Is there a complete gap above band 2 of a hexagonal lattice with space group P3?

An atom in the infinite continuum has H = −∇² + V with

V = 0.6 cos z − 0.1 [sin(x + z) − sin(y − z) − sin(x − y − z)] + 0.1 [sin(2x − y) − sin(x − 2y) − sin(x + y)].

The coordinates are the phases bᵢ·r of the cell's reciprocal basis, so ∇² = ∂x² + ∂x∂y + ∂y² + 0.5∂z², with energies in units of ħ²b₁²/2m. Reciprocal vectors G = (h, j, l) have integer entries, and |G|² = h² + hj + j² + 0.5l². Bound Δ = min E₃(k) − max E₂(k), over the whole Brillouin zone of the primitive cell. Γ is the point k = 0.

Bounds are rounded outwards (lower ones down, upper ones up), and squared distances are rounded up. Percentages and bounds on Δ come from the printed numbers, unless marked “before rounding” or “by slope”.

Term by term V ≥ −(0.6×1 + 0.1×3 + 0.1×3) = −1.2, and subdividing the cell proves V ≥ v = −0.892. Treated as separate oscillators (uncertified), the wells give Δ ≈ 0.21.

well at (in units of π) | per primitive cell | V | curvatures κ | quanta √(2κ) | lowest level
(0.78, 0.14, 1.01) | 3 | −0.892 | 0.164, 0.348, 0.556 | 0.573, 0.834, 1.05 | 0.337
(4/3, 2/3, 1.05) | 1 | −0.873 | 0.141, 0.141, 0.436 | 0.531, 0.531, 0.934 | 0.125
(0, 0, 0.85) | 1 | −0.671 | 0.0671, 0.0671, 0.335 | 0.366, 0.366, 0.819 | 0.105

Symmetry and time reversal leave 1/6 of the zone, a polyhedron with corners A = (0, 0, 1/2), A′ = (0, 0, −1/2), (2/3, −1/3, 1/2), (2/3, −1/3, −1/2), (1/3, 1/3, 1/2) and (1/3, 1/3, −1/2), where |k|² ≤ 11/24. Plane waves up to a cutoff give upper bounds. On the rest H(k) ≥ d(G) = (|G| − |k|max)² − 0.892. If every d exceeds 0.8, subtracting Σ V|G⟩⟨G|V/(d − 0.8) over them (Schur) gives a lower matrix, whose levels below 0.8 are lower bounds at every k. Where a coarse search puts the edges, the two matrices give:

G² up to | waves | least d | E₂ at Γ | E₃ at K = (1/3, 1/3, 0)
2 | 23 | (√3 − 0.677)² − 0.892 ≈ 0.2 | ≤ 0.422, no lower bound | ≤ 0.134, no lower bound
4.5 | 73 | (√5 − 0.677)² − 0.892 ≈ 1.5 | [0.4117, 0.4143] | [0.1184, 0.1217]
7.5 | 157 | (√8 − 0.677)² − 0.892 ≈ 3.7 | [0.413780, 0.413798] | [0.120523, 0.120545]

With 157 waves, the symmetry points and corners show that Δ ≤ 0.121 − 0.413 = −0.292:

k | levels for V = 0 | lower bands, roughly | E₂ | E₃
Γ | 0, 1/2 (×2) | −0.27 | [0.413, 0.414] | [0.640, 0.641]
A | 1/8 (×2), 9/8 (×14) | −0.26 | [0.290, 0.291] | [0.657, 0.658]
M = (1/2, 0, 0) | 1/4 (×2), 3/4 (×6) | −0.05 | [0.011, 0.012] | [0.433, 0.434]
K = (1/3, 1/3, 0) | 1/3 (×3) | 0.01 | [0.064, 0.065] | [0.120, 0.121]
L = (1/2, 0, 1/2) | 3/8 (×4) | −0.04 | [0.023, 0.024] | [0.439, 0.440]
H = (2/3, −1/3, 1/2) | 11/24 (×6) | 0.02 | [0.074, 0.075] | [0.134, 0.135]

In between, use that H(k) − |k|² is affine in k. Cut the domain into eight cells and freeze the two lowest states of each centre. Their top Ritz value is at least E₂ and convex in k, so the corners prove E₂ ≤ 0.722:

corners (worst 6 cells) | top Ritz value there
A, (2/3, −1/3, 1/2), (1/3, 1/3, 1/2), (1/6, 1/6, 0) | 0.722, 0.118, 0.112, 0.374
A, (2/3, −1/3, 1/2), (1/3, −1/6, 0), (1/6, 1/6, 0) | 0.722, 0.132, 0.327, 0.356
(1/3, −1/6, 0), A′, (2/3, −1/3, −1/2), (1/3, 1/3, −1/2) | 0.373, 0.716, 0.126, 0.134
(1/6, 1/6, 0), A′, (1/3, −1/6, 0), (1/3, 1/3, −1/2) | 0.327, 0.705, 0.353, 0.176
A, A′, (1/3, −1/6, 0), (1/6, 1/6, 0) | 0.649, 0.633, 0.436, 0.436
(1/3, −1/6, 0), (2/3, −1/3, 1/2), (2/3, −1/3, −1/2), (1/3, 1/3, −1/2) | 0.312, 0.267, 0.176, 0.189

For E₃, cut the domain afresh, and in each cell add to the lower matrix a large multiple of the projector on the centre's two lowest states. That has rank two, so the least eigenvalue μ is still at most E₃. For any point c, μ − |k − c|² is concave in k, so its least value at the corners bounds the whole cell. With rounded entries this gives E₃ ≥ −0.128:

corners (worst 6 cells) | μ there | c | squared distance to c | least difference
(1/3, −1/6, 0), (2/3, −1/3, 1/2), (2/3, −1/3, −1/2), (1/3, 1/3, −1/2) | 0.317, 0.089, 0.089, 0.081 | (0.5, 0, 0) | 0.084, 0.209, 0.209, 0.209 | −0.128
A, A′, (2/3, −1/3, −1/2), (1/3, 1/3, −1/2) | 0.151, 0.304, 0.086, 0.087 | (0.3, 0, −0.1) | 0.270, 0.170, 0.204, 0.204 | −0.119
(1/6, 1/6, 0), (1/2, 0, 0), (1/3, 1/3, 1/2), (1/3, 1/3, −1/2) | 0.321, 0.423, 0.099, 0.099 | (0.33, 0.33, 0) | 0.081, 0.082, 0.126, 0.126 | −0.027
(1/6, 1/6, 0), (2/3, −1/3, 1/2), (1/3, 1/3, 1/2), (1/2, 0, 0) | 0.313, 0.083, 0.085, 0.432 | (0.5, 0, 0.5) | 0.209, 0.084, 0.084, 0.125 | −0.001
A, (2/3, −1/3, 1/2), (1/3, 1/3, 1/2), (1/6, 1/6, 0) | 0.295, 0.084, 0.088, 0.315 | (0.5, 0, 0.5) | 0.250, 0.084, 0.084, 0.209 | 0.000
(1/6, 1/6, 0), (1/2, 0, 0), (1/3, −1/6, 0), (1/3, 1/3, −1/2) | 0.317, 0.430, 0.313, 0.088 | (0.33, 0.23, −0.4) | 0.122, 0.123, 0.237, 0.017 | 0.071

Conversely, E₂ ≥ 0.4183 at (1/8, −1/16, 0), found by the bisection below, and E₃ ≤ 0.120545 at K = (1/3, 1/3, 0), so Δ ≤ −0.297755. The slack is the distance to that, as a share of its size. Now bisect the worst cell repeatedly, each half keeping its parent's bound if that is better. Here the corner values and distances aren't rounded. For comparison, the last column uses only that √(E + 0.892) has slope at most 1 in k, with at least as many cells.

cells | max E₂ ≤ | min E₃ ≥ | Δ ≥ | slack | time | Δ ≥, by slope
3 + 3 | 0.961 | −0.126 | −1.087 | 265% | 0.1 s | −2.503
8 + 8 | 0.722 | −0.123 | −0.845 | 184% | 0.5 s | −1.929
40 + 40 | 0.483 | 0.081 | −0.402 | 35% | 2.9 s | −1.189
200 + 200 | 0.435 | 0.102 | −0.333 | 12% | 15 s | −0.681
800 + 800 | 0.4192 | 0.1192 | −0.3000 | 0.75% | 61 s | −0.471

So −0.3000 ≤ Δ ≤ −0.297755, and the bands overlap. Before rounding, the cutoff's uncertainty in the two levels behind the upper bound makes up 1.9% of this interval. Discarding the cells whose bounds rule them out puts the maximum within 0.2 of (1/8, −1/16, 0), up to symmetry. The symmetry points and corners alone overestimate Δ by at least 0.12 − 0.414 + 0.2977 = 0.0037.

The same proof at other depths gives:

V scaled by | max E₂ | min E₃ | Δ
0.5 | [0.519, 0.533] | [0.260, 0.271] | [−0.273, −0.248]
1 | [0.4183, 0.4192] | [0.1192, 0.120545] | [−0.3000, −0.297755]
1.5 | [0.288, 0.290] | [−0.093, −0.065] | [−0.383, −0.353]
2 | [0.075, 0.089] | [−0.308, −0.284] | [−0.397, −0.359]